The order of the low levels of BeH₂⁴⁺ (isosceles triangle with apex angle 120°, R = 0.8 bohr)

Two electrons move in the continuum around fixed nuclei: Be and H(2) are each a distance R from H(1), at an angle of 120°, where R = 0.8. In atomic units Ĥ = h₁ + h₂ + 1/r₁₂, with h = −∇²/2 − 4/r_Be − 1/r_H(1) − 1/r_H(2). Energies omit the nuclear repulsion, 1/0.8 + 4/0.8 + 4/1.3856 ≈ 9.137. The point group is Cs, with Be at (0.35, 0, 0), H(1) at (−0.40, −0.26, 0) and H(2) at (−1.01, 0.26, 0). Levels are numbered 1¹A′, 2¹A′, … in each sector. How much of their order can be proved?

Bounds are rounded outwards (lower ones down, upper ones up). Gaps come from the printed numbers.

The states of h below −1.44 are counted by the eigenvalues above 1 of its Birman–Schwinger kernel. Expanding that in 1518 Sturmians, with a bound on the rest, shows that eigenvalue number 15 is at most 0.937, so there are only 14: 10×a′ + 4×a″. Gaussian orbitals |i⟩ approximate those, and 11×a′ + 4×a″ more allow for correlation. Bounds on their residuals prove h ≥ Σ eᵢ|i⟩⟨i| − 1.44(1 − P), where P projects on all 29. These are the main ones used below, with their radius about the centre of charge, their mean inverse distance from each kind of centre (which shows where they sit) and their e:

orbital | √⟨r²⟩ | ⟨1/r_Be⟩ | ⟨1/r_H(1)⟩ | ⟨1/r_H(2)⟩ | e
1a′ | 0.538 | 3.98 | 1.31 | 0.74 | −10.005
2a′ | 0.968 | 1.23 | 1.78 | 1.39 | −4.683
3a′ | 1.16 | 1.12 | 1.02 | 0.79 | −3.594
1a″ | 1.17 | 1.13 | 0.95 | 0.70 | −3.515
4a′ | 1.5 | 1.10 | 0.70 | 0.51 | −3.126
5a′ | 1.7 | 0.81 | 0.83 | 1.08 | −2.343

Without repulsion a configuration has its bare energy, the sum of its e. A state with an electron outside P is only known to lie above −10.005 − 1.44 = −11.445, a ceiling on every bound from these orbitals. Bazley's projection restores part of the repulsion: by Cauchy–Schwarz, 1/r₁₂ is at least the operator that is (Q r₁₂ Q)⁻¹ on a set Q of configurations and 0 elsewhere, so that replacement lowers every level. Here Q holds all 841 products, and the true Ĥ in the same space gives upper bounds (15 s). Each gap is relative to the level's distance below the one-electron ion at −10.004.

level | leading configuration (uncertified) | its bare energy | lower | upper | gap
1¹A′ | (1a′)² 98% | −10.005 − 10.005 = −20.010 | −17.823 | −17.669 | 2.0%
1³A′ | 1a′ 2a′ 98% | −10.005 − 4.683 = −14.688 | −13.748 | −13.737 | 0.29%
2¹A′ | 1a′ 2a′ 95% | −10.005 − 4.683 = −14.688 | −13.576 | −13.529 | 1.3%
2³A′ | 1a′ 3a′ 97% | −10.005 − 3.594 = −13.599 | −12.664 | −12.653 | 0.42%
1³A″ | 1a′ 1a″ 97% | −10.005 − 3.515 = −13.520 | −12.584 | −12.571 | 0.51%
3¹A′ | 1a′ 3a′ 94% | −10.005 − 3.594 = −13.599 | −12.569 | −12.541 | 1.1%
1¹A″ | 1a′ 1a″ 94% | −10.005 − 3.515 = −13.520 | −12.491 | −12.460 | 1.3%
3³A′ | 1a′ 4a′ 97% | −10.005 − 3.126 = −13.131 | −12.314 | −12.305 | 0.39%
4¹A′ | 1a′ 4a′ 93% | −10.005 − 3.126 = −13.131 | −12.211 | −12.182 | 1.3%
4³A′ | 1a′ 5a′ 94% | −10.005 − 2.343 = −12.348 | −11.694 | −11.663 | 1.9%
5¹A′ | 1a′ 5a′ 94% | −10.005 − 2.343 = −12.348 | −11.632 | −11.571 | 3.9%

The same calculation puts every other level at −11.474 or above, so exactly 6·1 + 5·3 = 21 states lie lower, counting each level's spin and spatial degeneracy. The proved order is 1¹A′ < 1³A′ < 2¹A′ < 2³A′ < 1³A″ < 3¹A′ < 1¹A″ < 3³A′ < 4¹A′ < 4³A′ < 5¹A′. Repulsion puts 1³A″ below 3¹A′, although 1a′ 1a″ starts 0.079 above 1a′ 3a′.

Separate Temple–Lehmann bounds with correlated Gaussians narrow 1¹A′ to [−17.6776518, −17.6776389], 1³A′ to [−13.739687, −13.739300] and 1³A″ to [−12.574193, −12.573599].

Where one configuration makes up at least half of both a triplet and a singlet of the same symmetry, the best of these enclosures test Hund's rule. The means are those of the pure configuration in each spin:

configuration | levels | ⟨r₁₂⟩ | ⟨1/r₁₂⟩ | singlet − triplet | lower level
1a′ 2a′ | 1³A′, 2¹A′ | 1.18, 1.09 | 0.986, 1.25 | [0.163300, 0.210687] | triplet
1a′ 3a′ | 2³A′, 3¹A′ | 1.20, 1.12 | 0.996, 1.17 | [0.084, 0.123] | triplet
1a′ 1a″ | 1³A″, 1¹A″ | 1.19, 1.11 | 1.00, 1.18 | [0.082599, 0.114193] | triplet
1a′ 4a′ | 3³A′, 4¹A′ | 1.37, 1.33 | 0.869, 1.05 | [0.094, 0.132] | triplet
1a′ 5a′ | 4³A′, 5¹A′ | 1.77, 1.75 | 0.710, 0.806 | [0.031, 0.123] | triplet